Is there a gap in a qutrit chain with the moves 01 ↔ 02 and 12 ↔ 21?

Each site of an infinite chain has the states |0⟩, |1⟩, |2⟩, and H = Σhᵢ, where hᵢ acts on 2 consecutive sites as P₁ + P₂ + P₃, with orthogonal projectors on
P₁: 3|01⟩ − |02⟩
P₂: 2|12⟩ − |21⟩
P₃: |11⟩
Bound Δ, the infimum of the positive spectrum over all finite defects and domain walls between zero-energy states.

All bounds are rounded outwards (lower ones down, upper ones up). The percentage width comes from the printed bounds.

The moves conserve the count N(1) + N(2). Up to period 3, the repeating patterns on which no term acts are 0 and 2.

Upper bounds. H maps a finite defect in such patterns only to other shapes and positions of it, and any positive level among these is at least Δ (z is the Bloch phase per step, tried at ±1). A search of hundreds of defects for low levels gave these examples:
- …000 1 000… and …000 2 000… form a closed class, which stays in place. On it 10H = [[9,−3], [−3,1]]. Here there is 1 zero mode, and the next level is 1.
- …222 1 222… only hops, in steps of 1. On it 5H = 5 − 2z − 2z⁻¹. At z = 1 this is 1/5.
- …000 11 000…, …000 21 000…, …000 12 000… and …000 22 000… form a closed class, which stays in place. On it 10H = [[19,−3,0,0], [−3,3,−4,0], [0,−4,17,−3], [0,0,−3,1]]. Here the lowest level is at most 0.0119692, a root of 125x⁴ − 500x³ + 545x² − 90x + 1.

On 3 sites, h₁+h₂ splits the strings on which it acts into connected classes:
001 002 (and 4 more with this spectrum): [[9,−3], [−3,1]]/10, eigenvalues 0, 1
011 012 021 022: [[19,0,−3,0], [0,17,−4,−3], [−3,−4,3,0], [0,−3,0,1]]/10, characteristic polynomial 125x⁴ − 500x³ + 545x² − 90x + 1, eigenvalues 0.0120, 0.185, 1.81, 1.99
110: 1
111: 2
112 121 211: [[9,−2,0], [−2,5,−2], [0,−2,6]]/5, eigenvalues 3/5, 7/5, 2
122 212 221: [[4,−2,0], [−2,5,−2], [0,−2,1]]/5, eigenvalues 0, 3/5, 7/5

Lower bounds. Let εₘ be the least nonzero level of m consecutive terms with open ends. Terms more than 1 apart commute, so their products are ≥ 0, and ‖h‖ ≤ 1. Squaring the block and adding its translates, as Knabe did, then gives Δ ≥ (mεₘ − 1)/(m − 1), which no length below makes positive. More flexibly, a semidefinite program makes Σᵢⱼhᵢhⱼ/(m − |i − j|) − γΣhᵢ/m + Y⊗1 − 1⊗Y ≥ 0 on the block, where Y acts on the excited states of m − 1 terms, within each class of strings that they connect. Over all translates Y cancels and only distant products are missing, so H² ≥ γH and Δ ≥ γ.
m | largest matrix | εₘ ≥ | in the class of | unknowns in Y | γ | seconds
2 | 4 | 0.0119 | 011 | 3 | fails (≈ −0.032) | 0.02
3 | 8 | 0.0119 | 0011 | 26 | 0.0119691 | 0.1
4 | 16 | 0.0119 | 00011 | – | not run | 0.04
5 | 32 | 0.0119 | 000011 | – | not run | 0.1
6 | 64 | 0.0119 | 0000011 | – | not run | 0.2
7 | 128 | 0.0119 | 00000011 | – | not run | 0.6
8 | 256 | 0.0119 | 000000011 | – | not run | 2

What mattered at m = 3. Each version of that inequality is limited by a worst block state (uncertified), whose products at distance 0, 1, … add up to about the best γ, in units of its energy. With Y = 0 it has 13, 50, 37% of its energy on successive terms (averaged over degenerate states), whereas Y forces equal shares.
version | % of its energy in the leading parts of h | products by distance | γ
Y = 0 | P₁: 50, P₃: 38, P₂: 12 | 1.000, −1.482, ≈0 | none
no products beyond distance 1 | P₂: 48, P₁: 40, P₃: 12 | 1.000, −1.005 | none
full | P₁: 50, P₃: 38, P₂: 12 | 1.0000, −0.9880, ≈0 | 0.0119691

So 0.0119691 ≤ Δ ≤ 0.0119692, a width of under 0.001% of the upper bound.